The order of the low levels of Li₃⁷⁺ (equilateral triangle, R = 0.8 bohr)

Two electrons move in the continuum around fixed nuclei: Li(1), Li(2) and Li(3) form an equilateral triangle of side R, where R = 0.8. In atomic units Ĥ = h₁ + h₂ + 1/r₁₂, with h = −∇²/2 − 3/r_Li(1) − 3/r_Li(2) − 3/r_Li(3). Energies omit the nuclear repulsion, 3·9/0.8 = 33.75. The point group is D3h, with Li(1) at (0.46, 0, 0), Li(2) at (−0.23, 0.40, 0) and Li(3) at (−0.23, −0.40, 0). Levels are numbered 1¹A₁′, 2¹A₁′, … in each sector. How much of their order can be proved?

Bounds are rounded outwards (lower ones down, upper ones up). Gaps come from the printed numbers.

The states of h below −2.01 are counted by the eigenvalues above 1 of its Birman–Schwinger kernel. Expanding that in 1950 Sturmians, with a bound on the rest, shows that eigenvalue number 30 is at most 0.955, so there are only 29: 6×a₁′ + 6×e′ + 4×a₂″ + 3×e″ + a₂′. Gaussian orbitals |i⟩ approximate those, and 2×a₁′ + 2×e′ + e″ + a₂″ more allow for correlation. Bounds on their residuals prove h ≥ Σ eᵢ|i⟩⟨i| − 2.01(1 − P), where P projects on all 38. These are the main ones used below, with their radius about the centre of charge and their e:

orbital | √⟨r²⟩ | e
1a₁′ | 0.544 | −13.782
1e′ | 0.705 | −9.727
1a₂″ | 0.906 | −6.893
2a₁′ | 1.29 | −5.552
2e′ | 1.2 | −4.884
3a₁′ | 1.3 | −4.228
1e″ | 1.4 | −4.223
3e′ | 1.6 | −4.095
2a₂″ | 1.9 | −3.490
4a₁′ | 2.4 | −2.976

Without repulsion a configuration has its bare energy, the sum of its e. A state with an electron outside P is only known to lie above −13.782 − 2.01 = −15.792, a ceiling on every bound from these orbitals. Bazley's projection restores part of the repulsion: by Cauchy–Schwarz, 1/r₁₂ is at least the operator that is (Q r₁₂ Q)⁻¹ on a set Q of configurations and 0 elsewhere, so that replacement lowers every level. Here Q holds all 1444 products, and the true Ĥ in the same space gives upper bounds (41 s). Each gap is relative to the level's distance below the one-electron ion at −13.779.

level | leading configuration (uncertified) | its bare energy | lower | upper | gap
1¹A₁′ | (1a₁′)² 99% | −13.782 − 13.782 = −27.564 | −25.899 | −25.811 | 0.73%
1³E′ | 1a₁′ 1e′ over 99% | −13.782 − 9.727 = −23.509 | −22.356 | −22.333 | 0.27%
1¹E′ | 1a₁′ 1e′ 98% | −13.782 − 9.727 = −23.509 | −21.795 | −21.664 | 1.7%
1³A₂″ | 1a₁′ 1a₂″ 99% | −13.782 − 6.893 = −20.675 | −19.614 | −19.590 | 0.41%
1¹A₂″ | 1a₁′ 1a₂″ 98% | −13.782 − 6.893 = −20.675 | −19.416 | −19.347 | 1.2%
1³A₁′ | 1a₁′ 2a₁′ 99% | −13.782 − 5.552 = −19.334 | −18.493 | −18.478 | 0.32%
2¹A₁′ | 1a₁′ 2a₁′ 97% | −13.782 − 5.552 = −19.334 | −18.375 | −18.321 | 1.2%
1³A₂′ | (1e′)² over 99% | −9.727 − 9.727 = −19.454 | −18.345 | −18.320 | 0.55%
2¹E′ | (1e′)² 76% | −9.727 − 9.727 = −19.454 | −18.218 | −18.165 | 1.2%
3¹A₁′ | (1e′)² 93% | −9.727 − 9.727 = −19.454 | −17.914 | −17.771 | 3.6%
2³E′ | 1a₁′ 2e′ 98% | −13.782 − 4.884 = −18.666 | −17.774 | −17.736 | 0.96%
3¹E′ | 1a₁′ 2e′ 74% | −13.782 − 4.884 = −18.666 | −17.628 | −17.506 | 3.3%
1³E″ | 1a₁′ 1e″ 98% | −13.782 − 4.223 = −18.005 | −17.210 | −17.177 | 0.97%
2³A₁′ | 1a₁′ 3a₁′ 98% | −13.782 − 4.228 = −18.010 | −17.205 | −17.163 | 1.2%
1¹E″ | 1a₁′ 1e″ 97% | −13.782 − 4.223 = −18.005 | −17.201 | −17.161 | 1.2%
3³E′ | 1a₁′ 3e′ 98% | −13.782 − 4.095 = −17.877 | −17.179 | −17.160 | 0.56%
4¹A₁′ | 1a₁′ 3a₁′ 92% | −13.782 − 4.228 = −18.010 | −17.167 | −17.093 | 2.2%
4¹E′ | 1a₁′ 3e′ 96% | −13.782 − 4.095 = −17.877 | −17.134 | −17.095 | 1.2%
2³A₂″ | 1a₁′ 2a₂″ 97% | −13.782 − 3.490 = −17.272 | −16.659 | −16.642 | 0.59%
2¹A₂″ | 1a₁′ 2a₂″ 95% | −13.782 − 3.490 = −17.272 | −16.616 | −16.583 | 1.2%
3³A₁′ | 1a₁′ 4a₁′ 98% | −13.782 − 2.976 = −16.758 | −16.253 | −16.219 | 1.4%
5¹A₁′ | 1a₁′ 4a₁′ 96% | −13.782 − 2.976 = −16.758 | −16.220 | −16.157 | 2.6%

The same calculation puts every other level at −15.946 or above, so exactly 7·1 + 5·2 + 6·3 + 4·6 = 59 states lie lower, counting each level's spin and spatial degeneracy. The proved order is 1¹A₁′ < 1³E′ < 1¹E′ < 1³A₂″ < 1¹A₂″ < 1³A₁′ < {2¹A₁′, 1³A₂′} < 2¹E′ < {3¹A₁′, 2³E′} < 3¹E′ < {1³E″, 2³A₁′, 1¹E″, 3³E′, 4¹A₁′, 4¹E′} < 2³A₂″ < 2¹A₂″ < {3³A₁′, 5¹A₁′}, with chains of overlapping enclosures in braces. Within braces, 1³E″ lies below 4¹A₁′ and 4¹E′; 2³A₁′, 1¹E″ and 3³E′ lie below 4¹E′. Repulsion puts 2¹A₁′ below 3¹A₁′, although 1a₁′ 2a₁′ starts 0.120 above (1e′)².

Separate Temple–Lehmann bounds with correlated Gaussians narrow 1¹A₁′ to [−25.81602557, −25.81601699], 1³E′ to [−22.3341696, −22.3340861], 1¹E′ to [−21.673586, −21.673359], 2¹E′ to [−18.1719, −18.1692], 3¹E′ to [−17.5298, −17.5242] and 4¹E′ to [−17.1079, −17.1022].

Where one configuration makes up at least half of both a triplet and a singlet of the same symmetry, the best of these enclosures test Hund's rule. The means are those of the pure configuration in each spin:

configuration | levels | ⟨r₁₂⟩ | ⟨1/r₁₂⟩ | singlet − triplet | lower level
1a₁′ 1e′ | 1³E′, 1¹E′ | 0.955, 0.682 | 1.19, 1.96 | [0.6605001, 0.6608106] | triplet
1a₁′ 1a₂″ | 1³A₂″, 1¹A₂″ | 1.05, 0.915 | 1.11, 1.40 | [0.174, 0.267] | triplet
1a₁′ 2a₁′ | 1³A₁′, 2¹A₁′ | 1.32, 1.28 | 0.879, 1.07 | [0.103, 0.172] | triplet
1a₁′ 2e′ | 2³E′, 3¹E′ | 1.23, 1.21 | 0.961, 1.07 | [0.2062, 0.2498] | triplet
1a₁′ 1e″ | 1³E″, 1¹E″ | 1.37, 1.36 | 0.858, 0.906 | [−0.024, 0.049] | undecided
1a₁′ 3a₁′ | 2³A₁′, 4¹A₁′ | 1.34, 1.33 | 0.875, 0.933 | [−0.004, 0.112] | undecided
1a₁′ 3e′ | 3³E′, 4¹E′ | 1.62, 1.61 | 0.734, 0.816 | [0.0521, 0.0768] | triplet
1a₁′ 2a₂″ | 2³A₂″, 2¹A₂″ | 1.88, 1.87 | 0.647, 0.715 | [0.026, 0.076] | triplet
1a₁′ 4a₁′ | 3³A₁′, 5¹A₁′ | 2.31, 2.30 | 0.540, 0.603 | [−0.001, 0.096] | undecided